Exactly solvable pieces for the spin-1 Heisenberg model on a six-coordinated tetragonal net, J = (3/4, 1/3, 1)

Spins 1 sit on an infinite six-coordinated tetragonal net. Its 3D cell has four sites (A1 to A4), and A4(0,0,1) is A4 shifted by (0,0,1) cells. Each cell's twelve bonds form three symmetry classes:
class 1, J₁ = 3/4: A1–A2, A1–A4(0,0,1), A2–A3, A3–A4 (making chains)
class 2, J₂ = 1/3: A1–A2(−1,0,1), A1–A4(0,1,0), A2–A3(0,1,1), A3–A4(1,0,1) (making chains)
class 3, J₃ = 1: A1–A1(1,0,0), A2–A2(0,1,0), A3–A3(1,0,0), A4–A4(0,1,0) (making chains)
H = Σ J Sᵢ·Sⱼ counts each bond once, with ħ = 1. Bound the ground-state energy per site, e.

Decimal bounds are rounded outwards (lower ones down, upper ones up). Gaps and percentages come from the printed numbers.

Let cₖ be the mean of ⟨S·S⟩ over class k. The classes have 1, 1 and 1 bonds per site, so e = (3/4)c₁ + (1/3)c₂ + c₃. An operator inequality on a small piece, averaged over its symmetry copies, constrains c₁, c₂ and c₃ in any state. Minimizing e under such constraints gives a lower bound. A piece's sites are numbered as listed, and a sum of spins shares its letter with its quantum number.

Single bonds allow −2 ≤ c₁, c₂, c₃ ≤ 1, so e ≥ −25/6, with the optimum c = (−2, −2, −2).

Stars.
(a) On the four-arm star {A1, A2, A1(1,0,0), A1(−1,0,0), A4(0,0,1)}, K = S₂+S₃+S₄+S₅ and T = S₁+K give S₁·K = (1/2)T(T+1) − (1/2)K(K+1) − 1, with minimum −5 at (K, T) = (4, 3) (next −4 at (3, 2), then −3 at (2, 1)). Its bonds 1–2, 1–5 (class 1) and 1–3, 1–4 (class 3) give 2c₁ + 2c₃ ≥ −5, which the last optimum's −8 violates.
(b) The four-arm star {A1, A1(1,0,0), A1(−1,0,0), A4(0,1,0), A2(−1,0,1)} has the levels of (a). Its bonds 1–4, 1–5 (class 2) and 1–2, 1–3 (class 3) give 2c₂ + 2c₃ ≥ −5, which the last optimum's −8 violates.
(c) On the six-arm star {A1, A2, A1(1,0,0), A1(−1,0,0), A4(0,1,0), A4(0,0,1), A2(−1,0,1)}, K = S₂+…+S₇ and T = S₁+K give S₁·K = (1/2)T(T+1) − (1/2)K(K+1) − 1, with minimum −7 at (K, T) = (6, 5) (next −6 at (5, 4), then −5 at (4, 3)). Its bonds 1–2, 1–6 (class 1), 1–5, 1–7 (class 2) and 1–3, 1–4 (class 3) give 2c₁ + 2c₂ + 2c₃ ≥ −7, which the last optimum's −12 violates.
By (a), (b) and (c), e = (1/3)(2c₁ + 2c₃) + (1/8)(2c₂ + 2c₃) + (1/24)(2c₁ + 2c₂ + 2c₃) ≥ −5/3 − 5/8 − 7/24 = −31/12, now at c = (−1, −1, −3/2).

Trial states give upper bounds.
Point the spins in a plane, with A1 at 0°, A2 at 135°, A3 at 270°, A4 at 45°, and turn them by 180°, 180° and 195° per cell along the three axes. Then c₁ = (1/4)cos 120° + (3/4)cos 135°, c₂ = (1/4)cos 135° + (3/4)cos 150° and c₃ = cos 180°, so e ≤ −1.7669.
Put A3 down and A1, A2 and A4 up, reversing with each step along the first, second or third axis. Then 3 of 4, 3 of 4 and 4 of 4 bonds are antiparallel, so c = (−1/2, −1/2, −1) and e ≤ −37/24 < −1.5416.
On each antiparallel bond of class 1 or 3, with i up and j down, now apply exp(−2iθ SˣᵢSʸⱼ), and write s = sin θ, u = cos θ. These gates commute, and a partner of spin S shortens a site's mean spin by u^(2S). Summing 2S over a site's partners gives m = 6 (A1, A2) and 8 (A3, A4). With g = uᵐ⁻¹, a gated bond's ⟨S·S⟩ is multiplied by gᵢgⱼ + s(gᵢ + gⱼ), and any other's by u^(2S) for each partner that its ends don't share:
  c₁ = −(1/4)u¹² − (1/4)u¹⁴ − (1/2)su⁵ − su⁷
  c₂ = (1/4)u¹² − (1/2)u¹⁴ − (1/4)u¹⁶
  c₃ = −(1/2)u¹⁰ − (1/2)u¹⁴ − su⁵ − su⁷
At s = 0.15, c ≈ (−0.6406, −0.4167, −1.1528) and e ≤ −1.7721.

Each row keeps the pieces above it, except in the last column. Gaps run from the exact fractions above to the −1.7721 of the gated state, relative to its magnitude.
pieces added | inequalities kept for these pieces (the strongest for each left side) | e ≥ | gap | e ≥ from these and single bonds
single bonds | 6 | −4.1667 | 135% | −4.1667
stars | 16 | −2.5834 | 46% | −2.5834
Of the inequalities kept in all rows together, 13 aren't printed above, as no bound in the table needs them.

So −2.5834 ≤ e ≤ −1.7721. The gated state leaves slack 1.4132 in (a), 1.8610 in (b) and 2.5798 in (c). Multiplied by 1/3, 1/8 and 1/24, that is 58%, 29% and 13% of the gap of 0.8113. With e ≤ −1.7721, the inequalities above force c₁ ≤ 0.527; c₃ ≤ 0.342.

Varying J₂ alone also uses:
  c₁ + 2c₃ ≥ −4, from equal weights on the three-arm star {A1, A2, A1(1,0,0), A1(−1,0,0)}
  2c₂ + c₃ ≥ −4, from equal weights on the three-arm star {A1, A1(1,0,0), A4(0,1,0), A2(−1,0,1)}
  2c₁ + 2c₂ ≥ −5, from equal weights on the four-arm star {A1, A2, A4(0,1,0), A4(0,0,1), A2(−1,0,1)}
The bound is then a broken line:
J₂ | optimal c | e ≥
0 to 1 | (−1, −1, −3/2) | −9/4 − J₂
1 to 2 | (−1, −3/2, −1) | −7/4 − (3/2)J₂